Contact forces on a line: energy bounds for AABBC with masses 1 : 1 : 1

Particles on a continuous line, at zero total momentum, have H = Σpᵢ²/2mᵢ − Σgᵢⱼ δ(xᵢ − xⱼ), with ħ = 1, masses m_A = 1, m_B = 1 and m_C = 1, and couplings g_AA = 2, g_AB = 1, g_AC = 0, g_BB = 2 and g_BC = 4. Like particles are bosons. Bound the bottom E of the spectrum of AABBC, and test its stability.

Bounds given as decimals are rounded outwards (lower ones down, upper ones up), and decimal values of ε down. Percentages come from the printed numbers.

Pairs. If the kinetic energy is shared out as Σaᵢⱼpᵢⱼ², with pᵢⱼ conjugate to xᵢ − xⱼ, each attractive pair contributes at least −g²/4a. With μ the reduced mass, the naive a = 1/(8μ) drops the pairs' overall motion, and Hall and Post's a = (mᵢ + mⱼ)/(2μΣm) does not. Their optimized version also mixes spectators' momenta into each pᵢⱼ (particles are numbered alphabetically). Percentages are gaps to the best upper bound, relative to its size.
The attractive pairs AA, AB, BB and BC get a = (1/4, 1/4, 1/4, 1/4) and E ≥ −4 + 4 × (−1) − 4 + 2 × (−16) = −44 (182%), or a = (2/5, 2/5, 2/5, 2/5) and E ≥ −5/2 + 4 × (−5/8) − 5/2 + 2 × (−10) = −55/2 (76%). With p₁₂ = (p₁ − p₂)/2, p₁₃ = (p₁ − p₃)/2 − (3/58)p₂ − (125/464)p₄ − (5/16)p₅, p₃₄ = (p₃ − p₄)/2 and p₃₅ = (p₃ − p₅)/2 + (1/60)(p₁ + p₂) − (17/180)p₄, the shares can be a = (0.6322, 0.3019, 0.4036, 0.7528), rounded down, and E ≥ −18.00 (15%).

Orderings. Cut space into the orderings of the particles, and split each contact's g into shares y and y′ for the two orderings that meet there. In one ordering, give the particles numbers u that step up by y from left to right. Completing the squares |∂ᵢΨ + 2mᵢuᵢΨ|², with Σmu shifted to 0, absorbs those shares and leaves the energy ε = −2[Σmu² − (Σmu)²/Σm], so E ≥ min ε. One choice is y = g/2. Another is Barta's, 2mᵢuᵢ = −∂ᵢ ln ψ for ψ = exp(−Σκᵢⱼ|xᵢ − xⱼ|) with κ = μg, and then ε is ψ's local energy. Mirror images are counted together.
Here κ = 1 (AA), 1/2 (AB), 0 (AC), 1 (BB) and 2 (BC).
ordering | ε for y = g/2 | 2mu from ψ | its ε
AABBC | −117/5 | −2, 0, −2, 0, 4 | −12
AABCB | −193/5 | −2, 0, −2, 0, 4 | −12
AACBB | −108/5 | −2, 0, −4, 2, 4 | −20
ABABC | −73/5 | −2, −3, 1, 0, 4 | −15
ABACB | −52/5 | −2, −3, 1, 0, 4 | −15
ABBAC | −33/5 | −2, −3, −1, 2, 4 | −17
ABBCA | −108/5 | −2, −3, −1, 4, 2 | −17
ABCAB | −73/5 | −2, −3, 0, 1, 4 | −15
ABCBA | −41 | −2, −3, 0, 3, 2 | −13
ACABB | −17/5 | −2, −4, 0, 2, 4 | −20
ACBAB | −16 | −2, −4, 1, 1, 4 | −19
BAABC | −97/5 | −4, −1, 1, 0, 4 | −17
BAACB | −72/5 | −4, −1, 1, 0, 4 | −17
BABAC | −17/5 | −4, −1, −1, 2, 4 | −19
BACAB | −1 | −4, −1, 0, 1, 4 | −17
BBAAC | −9 | −4, −2, 0, 2, 4 | −20
Halving is limited by ABCBA, where u = (0, 1/2, 5/2, 9/2, 5) and E ≥ −2[207/4 − (25/2)²/5] = −41 (162%). Barta's choice is limited by AACBB, and gives E ≥ −20 (28%).

Best shares. Maximizing min ε, with y + y′ ≥ g at each contact, is a convex problem, whose solution is rounded here. The last column compares its multipliers with the orderings' probabilities in the best one-term trial state, each rounded so that they add up to 1.
ordering | y | ε | probability
AABBC | 1, −0.679, 1, 2.248 | −15.75 | 0.109 / 0.131
AABCB | 1, −0.86, 1.553, 1.752 | −15.75 | 0.116 / 0.138
AACBB | 1, −1.517, 2.447, 1 | −15.74 | 0.112 / 0.107
ABABC | −0.186, 1.679, −0.282, 2.093 | −15.74 | 0.064 / 0.064
ABACB | −0.291, 1.86, −0.26, 1.907 | −15.74 | 0.067 / 0.068
ABBAC | −0.234, 1, 1.282, 1.021 | −15.75 | 0.049 / 0.049
ABBCA | −0.381, 1, 2.358, −1.021 | −15.74 | 0.103 / 0.094
ABCAB | −0.455, 1.761, 0.26, 1.53 | −15.75 | 0.060 / 0.060
ABCBA | −0.53, 1.642, 1.642, −0.53 | −15.74 | 0.054 / 0.054
ACABB | −0.701, 1.517, 0.998, 1 | −15.74 | 0.049 / 0.045
ACBAB | −0.838, 2.239, 0.002, 1.381 | −15.75 | 0.058 / 0.051
BAABC | 1.186, 1, −0.345, 1.984 | −15.74 | 0.041 / 0.035
BAACB | 1.291, 1, −0.472, 2.016 | −15.75 | 0.042 / 0.037
BABAC | 1.234, 0.182, 1.345, 0.838 | −15.74 | 0.031 / 0.027
BACAB | 1.455, 0.472, 0.472, 1.455 | −15.75 | 0.017 / 0.016
BBAAC | 1, 0.818, 1, 0.701 | −15.74 | 0.028 / 0.024
So E ≥ −15.75, and with six decimals in y, E ≥ −15.74 (0.70%, 0.1 s).

Upper bounds. The state exp(−Σ c × gap between neighbours) is continuous if each rate c depends only on the two groups that the gap separates, and an ordering then has weight Π1/c, as does its mirror image.
Barta's ψ has c = 2 (A|ABBC), 4 (B|AABC), 4 (C|AABB), 2 (AA|BBC), 5 (AB|ABC), 6 (AC|ABB), 6 (BB|AAC) and 4 (BC|AAB), and the weighted mean of its ε gives E ≤ −262/17. Rates (2.2, 4, 4.2, 2.5, 5.1, 5.9, 5.8, 4.5) give −15.58, and a sum of six such terms gives −15.63 (6.2 s).

Result. The same method bounds the fragments, whose energies are the break-up thresholds. For the whole cluster, −15.74 ≤ E ≤ −15.63. The thresholds obey E(ABBC) ≥ −12.63, E(BBC) + E(AA) ≥ −12.50, E(AABC) ≥ −6.10 and E(AAB) + E(BC) ≥ −5.89, and the rest are no lower than the last, so AABBC is stable by at least 3.0.